Raising a lower bound with batches of operators: one C–C π bond and one C–H σ bond of 1,4-pentadiene with its C4–C5 bond stretched to 2.40 Å

1,4-pentadiene (C₅H₈, SMILES C=CCC=C, with its heavy atoms numbered from the left), with its C4–C5 bond stretched from 1.32 to 2.40 Å. Bond lengths in Å: C5–H13 1.08. We keep 4 electrons in 4 localized RHF/6-31G* orbitals, and freeze the other 34. Filled in the mean field: 1 = σ(C5–H13), 2 = π(C4–C5). Empty: 3 = π*(C4–C5), 4 = σ*(C5–H13).

Let a_p and b_p remove an up and a down electron from orbital p, and E_pq = a_p†a_q + b_p†b_q. Then H = Σ h_pq E_pq + ½ Σ (pq|rs) (E_pq E_rs − δ_qr E_ps) is defined by these rounded integrals, with h_pq = h_qp and (pq|rs) = (qp|rs) = (rs|pq). Any others are set to zero. That can drop small repulsion integrals, apart from their mean field, which we add to h. With that and the rounding, this H is only a model of the active space. Energies are in millihartree.
h11 = −2015, h22 = −1180, h33 = −1232, h44 = −1073, h12 = −9, h13 = −2, h14 = −101, h23 = 235, h34 = −6
(11|11) = 709, (11|22) = 298, (11|33) = 366, (11|44) = 645, (22|22) = 362, (22|33) = 377, (22|44) = 289, (33|33) = 419, (33|44) = 355, (44|44) = 642
(12|12) = 17, (13|13) = 28, (14|14) = 153, (23|23) = 164, (24|24) = 9, (34|34) = 17
(11|12) = 3, (11|14) = 13, (11|23) = −142, (22|14) = 49, (22|23) = 28, (33|14) = 75, (33|23) = −19, (44|12) = 3, (44|14) = −16, (44|23) = −134, (44|34) = −2
(12|13) = −21, (12|23) = −2, (12|24) = 10, (12|34) = −14, (13|24) = −13, (13|34) = 19, (14|23) = −40, (23|34) = 2, (24|34) = −12

E₀ is the lowest energy of this finite-basis H for N↑ = 2 up and N↓ = 2 down electrons. Write u_p = a_p†a_p and d_p = b_p†b_p for the occupations. ⟨H⟩ is linear in the moments, the expectation values of normal-ordered products, which make up the reduced density matrices (RDMs). As H is real, we can take the state to be real, so that a product and its adjoint have the same moment. We also average every state over exchanging up and down, so that ⟨d1⟩ = ⟨u1⟩ and so on. Minimizing ⟨H⟩ over all values of the moments that meet a chosen set of necessary conditions is a semidefinite program, and gives a lower bound (the variational 2-RDM method, or bootstrap).

The N-representability conditions that we impose are:
- Sum rules: ⟨(N↑ − 2)X⟩ = ⟨(N↓ − 2)X⟩ = 0, where X is 1, a_p†a_q or b_p†b_q.
- Box bounds: a product of occupations has a moment between 0 and 1, and any other moment is within ±0.5.
- ⟨A†A⟩ ≥ 0 for each single operator A that is a product of one or two creators or annihilators.
- The square O†O has ⟨O†O⟩ ≥ 0 for every real combination O of the operators in a chosen basis, so that their moment matrix ⟨A†B⟩ is positive semidefinite. It has a block for each way of changing N↑ and N↓, up to exchanging them: a†a (with b†b and 1), a†b, aa, ba, a†a†, a†b†, a and a†. Complete blocks give the P (pair), Q (hole pair) and G (particle–hole) conditions.

This H is small enough to diagonalize, so we do that first. To make a trial state, we take the main kets of the exact lowest state, and optimize and round their amplitudes. This trial state, which we don't normalize, gives an upper bound. In its kets, pq creates the singlet pair a_p†b_q† + a_q†b_p†, and pp creates a_p†b_p†.
ψ = 100|11 22⟩ − 57|11 33⟩ − 8|11 23⟩ − 8|22 44⟩ + 5|33 44⟩ − 3|12 34⟩ + 2|14 33⟩ + |23 44⟩
Its energy is U ≈ −4270.747, and its correlation energy, counted from its first ket, is 110. The orbitals hold 1.98, 1.50, 0.50 and 0.02 electrons. By the gap we mean U minus the lower bound, and by a gain or loss a rise or fall of the lower bound. We also solve with complete blocks beforehand, and use that bound and E₀ to judge our progress and decide when to stop.

We start with these operators in the basis:
Complete blocks: a†a, a†b
The bound is then −4276.50.

For a large molecule, one solve for each operator is too slow, so here we add batches of up to 5. A candidate is an operator or small group that would give its block a negative eigenvalue at the minimizer, and its square is that of the lowest eigenvector. In each round we shortlist up to 80 candidates, by cheap estimates that use ψ. Choices are made before rounding, and ties or very near ties are broken arbitrarily. Gains, losses and computed bounds follow from the rounded gaps, so a very small gain or loss shows as zero. Moments, matrix entries, weights and other diagnostics are each rounded from unrounded values, so they can disagree in the last digits, or show as zero when small. Numbers are computed in floating point unless they are called proved. Proved bounds are rounded outwards, and the windows between them come from the printed numbers, as do percentages. By the minimizer we mean the optimal moments, taken near their analytic centre if they aren't unique.

If a square averages to −v at the minimizer, forcing it up to zero should raise the bound by about kv²/2, where k is its stiffness. A new operator often gains more than that, since it allows other squares too. One extra solve gives the stiffness of every square: 1/k = gᵀ(∇²Φ)⁻¹g, where g is the gradient of that average with respect to the independent moments, and Φ = −μ Σ log det is the interior-point solver's barrier, summed over the blocks and scalar inequalities, at the central path's point with μ = gap/200.

Candidates can overlap, if they push the minimizer the same way. With C_ij = g_iᵀ(∇²Φ)⁻¹g_j, the overlap of two is C_ij/√(C_ii C_jj), and a batch's joint estimate is the maximum of w·v − wᵀCw/2 over weights w ≥ 0. We fill batches in several ways: by violation per operator, by estimate per operator, by whatever adds most to the joint estimate per operator, and by estimate within each of the two most promising blocks, if that gives a full batch that is new. We then solve again for each batch and keep the best. The gains of single candidates and pairs are shown only for comparison, and the pairs are mostly those with the lowest and highest overlaps.

The dual solution is a certificate: it writes ⟨H⟩ as the bound plus nonnegative terms, such as weighted squares. A term's slack is its value in ψ, so the slacks add up to the gap and show where the bound, or ψ, falls short. In a tight certificate, an operator's square can therefore have a large weight only if the operator nearly annihilates ψ. A certificate's split into squares isn't unique, so squares that we quote in different places can come from different splits.

Round 1. The gap is 5.75.
Slack in each block or other part of the certificate, leaving out any that rounds to zero: box bounds 0.1, single operators 0.2, a†a 3.9, a†b 1.6.
Terms with most slack, taking at most one from each block: the square of a1†a3 + b1†b3 + a3†a4 + b3†b4 + … with weight 65 has 2.0; the square of a1†b3 + 0.74 a3†b4 − 0.63 a2†b4 − 0.54 a1†b2 + … with weight 68 has 1.0.
The candidates in any of the batches:
add | lowest eigenvector of the enlarged matrix | eigenvalue −v | eigenvector's square in ψ | k | kv²/2 | gain
a4a1, a3a2 | 0.7 a4a1 + 0.7 a3a2 | −0.0010 | 0.00067 | 40000 | 0.02 | 0.04
a1†b1†, a2†b2†, a3†b3† | 0.7 a1†b1† + 0.6 a2†b2† + 0.4 a3†b3† | −0.038 | 0.0047 | 350 | 0.25 | 0.29
a1†b1†, a2†b2†, a3†b3†, a4†b4† | 0.7 a1†b1† + 0.6 a2†b2† + 0.4 a3†b3† + 0.1 a4†b4† | −0.049 | 0.0039 | 350 | 0.42 | 0.75
Some pairs of them:
one | other | overlap | gain from both
a4a1, a3a2 | a1†b1†, a2†b2†, a3†b3† | 0.09 | 0.31
a4a1, a3a2 | a1†b1†, a2†b2†, a3†b3†, a4†b4† | 0.09 | 0.78
The batches:
filled by | candidates | sum of estimates | joint estimate | gain
most violated | a1†b1†, a2†b2†, a3†b3†; a4a1, a3a2 | 0.27 | 0.25 | 0.31
highest estimates | a1†b1†, a2†b2†, a3†b3†, a4†b4† | 0.42 | 0.42 | 0.75
best joint estimate | a1†b1†, a2†b2†, a3†b3†, a4†b4† | 0.42 | 0.42 | 0.75
We keep a1†b1†, a2†b2†, a3†b3† and a4†b4†. To see why a1†b1† and a4†b4† go together, note that a1†b1†|22 44⟩ = a4†b4†|11 22⟩. These kets have amplitudes −8 and 100 in ψ, so they cancel in a1†b1† + 0.08 a4†b4†. Its square averages to 0.000034 in ψ, against 0.0067 for a1†b1† alone. The new certificate has a4†b4† in the square of a1†b1† + 0.11 a2†b2† + 0.1 a4†b4† + 0.09 a3†b3†, with weight 308, and its cross terms with a4†b4† supply 63 of the coefficient 306 of ⟨a1†b1†b4a4⟩ in ⟨H⟩.

Round 2. The gap is 5.00.
The candidates in any of the batches:
add | eigenvector | −v | in ψ | k | kv²/2 | gain
a4a1, a3a2 | 0.7 a4a1 − 0.7 a3a2 | −0.00079 | 0.00067 | 90000 | 0.03 | 0.03
b1a1, b3a2, b4a4 | 0.7 b4a4 − 0.7 b3a2 + 0.09 b1a1 | −0.026 | 0.0034 | 1200 | 0.41 | 0.41
b4a1, b1a4 | 0.7 b4a1 − 0.7 b1a4 | −0.000045 | 0.00067 | 430000 | <0.01 | 0.00
b3a2, b4a4 | 0.7 b3a2 − 0.7 b4a4 | −0.018 | 0.0060 | 1300 | 0.21 | 0.21
a1†b3† | a1†b1† + 0.1 a2†b2† + 0.1 a3†b3† + 0.07 a1†b3† + … | −0.000025 | 0.0012 | 1400000 | <0.01 | 0.00
a1†b4† | 0.7 a1†b4† − 0.6 a2†b2† − 0.4 a3†b3† + … | −0.0021 | 0.00086 | 48000 | 0.11 | 0.20
a2†b3† | 0.7 a2†b3† − 0.7 a1†b1† − 0.09 a4†b4† − 0.06 a3†b3† + … | −0.031 | 0.0013 | 2500 | 1.2 | 1.28
a3†b2† | 0.7 a3†b2† − 0.7 a1†b1† − 0.09 a4†b4† − 0.06 a3†b3† + … | −0.031 | 0.0013 | 2500 | 1.2 | 1.28
a4†b1† | 0.7 a4†b1† − 0.6 a2†b2† − 0.4 a3†b3† + … | −0.0021 | 0.00086 | 48000 | 0.11 | 0.20
Some pairs of them:
one | other | overlap | gain from both
a4a1, a3a2 | b3a2, b4a4 | −0.22 | 0.25
b4a1, b1a4 | a1†b4† | 0.10 | 0.20
a1†b4† | a4†b1† | 1.00 | 0.20
a2†b3† | a3†b2† | 1.00 | 1.35
The batches:
filled by | candidates | sum of estimates | joint estimate | gain
most violated | a2†b3†; a3†b2†; b3a2, b4a4; a1†b4† | 2.72 | 1.5 | 1.39
highest estimates | a2†b3†; a3†b2†; b1a1, b3a2, b4a4 | 2.81 | 1.2 | 1.42
best joint estimate | a2†b3†; a1†b4†; a4a1, a3a2; a3†b2† | 2.54 | 1.6 | 1.44
block a†b† only | a2†b3†; a3†b2†; a1†b4†; a4†b1†; a1†b3† | 2.62 | 1.5 | 1.40
block ba only | b1a1, b3a2, b4a4; b4a1, b1a4 | 0.41 | 0.41 | 0.42
We keep a4a1, a3a2, a1†b4†, a2†b3† and a3†b2†. Since a4a1 takes an electron from the nearly empty σ*(C5–H13), it nearly annihilates ψ, and its square averages to only 0.0007 there. The new certificate has a4a1 in the square of a4a1 − 0.17 a3a2, with weight 254.

Round 3. The gap is 3.56.
Slack by part: a†a 2.34, a†b 0.50, aa 0.17, a†b† 0.55.
Terms with most slack: the square of a1†a2 + b1†b2 − 0.97 a1†a3 − 0.97 b1†b3 + … with weight 39 has 1.3; the square of a1†b1† + 0.41 a2†b2† + 0.31 a3†b3† − 0.27 a1†b4† + … with weight 152 has 0.35.
The off-diagonal moments that lower the minimizer's energy most, relative to ψ, are ⟨a1†b1†b4a4⟩ = −0.093 (−0.081 in ψ; coefficient 306 in ⟨H⟩, counting every term with this moment), ⟨a1†b1†b3a3⟩ = −0.028 (0.000 in ψ; coefficient 56 in ⟨H⟩) and ⟨d1a2†a3⟩ = −0.0229 (−0.0250 in ψ; coefficient −568 in ⟨H⟩).
The candidates in any of the batches:
add | eigenvector | −v | in ψ | k | kv²/2 | gain
a3a1 | a4a1 − 0.012 a3a1 + … | −0.000032 | 0.00070 | 1200000 | <0.01 | 0.01
b1a1, b2a2, b3a3, b4a4 | 0.7 b4a4 + 0.6 b3a3 + 0.4 b2a2 + 0.07 b1a1 | −0.022 | 0.0005 | 1500 | 0.36 | 0.44
b4a1, b1a4 | 0.7 b4a1 − 0.7 b1a4 | −0.000094 | 0.00067 | 390000 | <0.01 | 0.00
b2a2, b3a3, b4a4 | 0.7 b3a3 + 0.6 b4a4 + 0.4 b2a2 | −0.017 | 0.0029 | 1500 | 0.22 | 0.30
a3†b4† | 0.8 a2†b2† + 0.5 a3†b3† − 0.4 a1†b4† + 0.005 a3†b4† + … | −0.000019 | 0.0011 | 750000 | <0.01 | 0.00
Some pairs of them:
one | other | overlap | gain from both
a3a1 | b1a1, b2a2, b3a3, b4a4 | 0.03 | 0.44
a3a1 | b4a1, b1a4 | 0.13 | 0.01
b1a1, b2a2, b3a3, b4a4 | a3†b4† | −0.10 | 0.44
b2a2, b3a3, b4a4 | a3†b4† | −0.10 | 0.31
The batches:
filled by | candidates | sum of estimates | joint estimate | gain
most violated | b2a2, b3a3, b4a4; b4a1, b1a4 | 0.22 | 0.23 | 0.33
highest estimates | b1a1, b2a2, b3a3, b4a4; a3a1 | 0.36 | 0.37 | 0.44
best joint estimate | b1a1, b2a2, b3a3, b4a4; a3†b4† | 0.36 | 0.37 | 0.44
We keep b1a1, b2a2, b3a3, b4a4 and a3†b4†. Note that b4a4|22 44⟩ = b1a1|11 22⟩. These kets have amplitudes −8 and 100 in ψ, so they cancel in b4a4 + 0.08 b1a1. Its square averages to 0.000034 in ψ, against 0.0067 for b4a4 alone. The new certificate has b1a1 in the square of b3a3 + 0.91 b4a4 + 0.55 b2a2 + 0.1 b1a1, with weight 21.

With 14 operators added, the bound is −4273.87 and the gap is 3.12. We stop here, because little is left to gain in this way.

Gains from completing one block: aa → 0.00; ba → 0.47; a†a† → 0.00; a†b† → 0.07.
Completing every block, which gives all of P, Q and G, would leave a gap of 2.615. Adding the T1 and T2 conditions as well, ⟨O†O + OO†⟩ ≥ 0 for every cubic O, would leave 0.454.

The sum-of-squares certificate for the conditions that we chose, rounded to rational numbers and verified in exact arithmetic, proves E₀ ≥ −4273.87. These are some of its main squares:
weight | operator | slack
527 | a1†a4 + 0.38 b1†b4 + 0.11 d3 − 0.15 + … | 0.13
449 | b1†b4 + 0.09 a4†a1 + 0.09 d1 − 0.11 + … | 0.12
326 | u2 + 0.97 u3 + 0.65 d2 − 1.65 + … | 0.10
189 | d2 + 0.98 d3 + 0.76 d1 − 1 + … | 0.22
160 | a2†b3 + 0.87 a1†b1 − 0.62 a3†b2 + 0.34 a2†b2 + … | 0.41
151 | a2†b3† + 0.83 a3†b2† + 0.63 a2†b2† − 0.37 a1†b4† + … | 0.16
Since a1†a4 puts an electron into the nearly full σ(C5–H13), it nearly annihilates ψ, and its square averages to only 0.0077 there.

With the trial state, we have proved −4273.87 ≤ E₀ ≤ −4270.74, a window of 3.13, or 2.8% of ψ's correlation energy. Our earlier diagonalization gave E₀ ≈ −4271.20, so the lower bound is off by 2.67 and the upper by 0.46.